Density-matrix conditions for an eight-site piece of the triangular lattice in the Hubbard model

The sites, with one orbital each, lie on a triangular grid:

 1       2       3
   4   5   6   7
         8

The nine nearest-neighbour bonds are 4–5–6–7, 1–4, 2–5, 2–6, 3–7, 5–8 and 6–8. The Hamiltonian is H = −t Σ hᵢⱼ + U Σ nᵢ↑nᵢ↓, where hᵢⱼ = Σσ (c†ᵢσ cⱼσ + h.c.) hops along a bond. Here t = 1 and U = 2, so energies are in units of t.

We bound E₀, the lowest energy of this finite lattice model with 10 electrons and any spin, by minimizing ⟨H⟩ under conditions that every two-electron density matrix obeys. The dual solutions are verified in interval arithmetic.

Bounds are rounded outwards (lower ones down, upper ones up). Gaps, gains and their percentages come from the printed numbers.

The one-electron levels are −2.822, −1.247, −0.896, 0, 0.445, 0.843, 1.802 and 1.876, so 10 free electrons close a shell below a gap of 0.398. The best determinant found, which breaks spin symmetry with |n↑ − n↓| up to 0.48, gives E₀ ≤ −2.7739 and a Lanczos vector of spin 0 over 3136 determinants gives E₀ ≤ −3.2327, a correlation energy of 0.4588.

Averaged over spin rotations and the four permutations of the sites that preserve H, the one- and two-electron density matrices have 403 distinct entries, which fix ⟨H⟩ and are tied by ⟨Σnᵢ⟩ = 10 and ⟨c†c(Σnᵢ − 10)⟩ = 0. Condition D asks for ⟨A†A⟩ ≥ 0 for every combination A of products cc, which gives blocks of 36 singlet and 28 triplet pairs. Alone, it lets all 45 electron pairs take the ground state of two electrons with the one-body terms divided by 9. That energy is at least −0.5087 for a singlet and −0.4522 for a triplet, so E₀ ≥ 45×(−0.5087) = −22.8915. This puts 8.93 electrons in one orbital.

Q does the same for c†c†, and G for c†c less a constant, with 64 charge and 64 spin operators. T1 and T2 ask for ⟨A†A + AA†⟩ ≥ 0 with A made of ccc or of c†cc, in which three-electron terms cancel; T2 has 512 spin-½ and 224 spin-3/2 operators. Symmetry splits the blocks further.

conditions | largest block | seconds | E₀ ≥ | gap/correlation energy
DQ | 17 | 0.2 | −3.888 | 143%
DG | 26 | 0.3 | −3.569 | 73%
DQG | 26 | 0.4 | −3.3142 | 18%
DQG + T1 | 60 | 1.1 | −3.2804 | 10%
DQG + T2 terms within a bond | 26 | 0.5 | −3.3142 | 18%
DQG + T2 terms on any two sites | 70 | 0.6 | −3.3011 | 15%
DQG + T1 + T2 | 184 | 6.6 | −3.2452 | 2.7%

The optima found violate the missing conditions by these lowest eigenvalues, for A with a unit vector of coefficients over distinct products of spin orbitals.

optimum | Q (singlet, triplet) | G (charge, spin) | T1 (spin ½, 3/2) | T2 (spin ½, 3/2)
D | −3.7, −3.7 | −7.8, −36 | −3.8, −3.8 | −36, −36
DQ | imposed | −0.13, −0.18 | −0.067, −0.030 | −0.23, −0.20
DG | −0.13, −0.023 | imposed | −0.12, −0.022 | −0.15, −0.049
DQG | imposed | imposed | −0.013, −0.0034 | −0.019, −0.0094
DQG + T1 | imposed | imposed | imposed | −0.0082, −0.0080

A most violated T2 operator at the DQG optimum has 1%, 58% and 41% of its weight on one, two and three sites. Of the 0.0690 that T1 and T2 gain together, T1 alone brings 49% and T2 within bonds 0%. Taking one block out of DQG lowers its unrounded bound by 0.160 for Q's singlets, 0.157 for G's spin block, 0.039 for D's singlets, 0.023 for G's charge block and 0.011 for Q's triplets, and by under 0.001 for D's triplets. Some of the uncertified optimal moments compare with the symmetry-averaged trial state's as follows.

moment | DQ | DQG | all five | trial state
⟨n₁⟩ | 1.291 | 1.302 | 1.303 | 1.303
⟨n₂⟩ | 1.349 | 1.354 | 1.351 | 1.350
⟨n₄⟩ | 1.187 | 1.200 | 1.195 | 1.194
⟨n₅⟩ | 1.173 | 1.144 | 1.150 | 1.153
⟨n₁↑n₁↓⟩ | 0.310 | 0.343 | 0.351 | 0.353
⟨n₂↑n₂↓⟩ | 0.363 | 0.393 | 0.394 | 0.395
⟨n₄↑n₄↓⟩ | 0.236 | 0.296 | 0.304 | 0.304
⟨n₅↑n₅↓⟩ | 0.233 | 0.266 | 0.283 | 0.288
⟨h₁₄⟩ | 1.315 | 1.276 | 1.296 | 1.303
⟨h₂₅⟩ | 0.860 | 0.854 | 0.859 | 0.861
⟨h₄₅⟩ | 1.064 | 1.104 | 1.109 | 1.110
⟨h₅₆⟩ | 0.259 | 0.332 | 0.324 | 0.318
⟨S₁·S₄⟩ | −0.419 | −0.232 | −0.232 | −0.232
⟨S₂·S₅⟩ | −0.143 | −0.093 | −0.088 | −0.087
⟨S₄·S₅⟩ | −0.266 | −0.173 | −0.162 | −0.161
⟨S₅·S₆⟩ | 0.003 | −0.0004 | −0.001 | 0.001
natural occupation 4 | 1.941 | 1.915 | 1.919 | 1.922
natural occupation 5 | 1.914 | 1.849 | 1.880 | 1.893
natural occupation 6 | 0.172 | 0.231 | 0.173 | 0.153
natural occupation 7 | 0.059 | 0.061 | 0.065 | 0.065

As the electron number N varies, the first three rungs give these lower bounds.

N | best determinant | trial spin | E₀ ≤ | DQ | DG | DQG | last gap/correlation energy
6 | −7.486 | 0 | −7.974 | −8.561 | −8.034 | −8.009 | 7.2%
7 | −7.127 | 1/2 | −7.631 | −8.421 | −7.745 | −7.731 | 20%
8 | −5.992 | 0 | −6.416 | −7.387 | −6.705 | −6.600 | 43%
9 | −4.519 | 1/2 | −5.006 | −5.850 | −5.323 | −5.155 | 31%
10 | −2.7739 | 0 | −3.2327 | −3.888 | −3.569 | −3.3142 | 18%
11 | −0.648 | 1/2 | −0.950 | −1.375 | −1.379 | −1.021 | 24%
12 | 1.8385 | 0 | 1.5675 | 1.339 | 1.243 | 1.5587 | 3.2%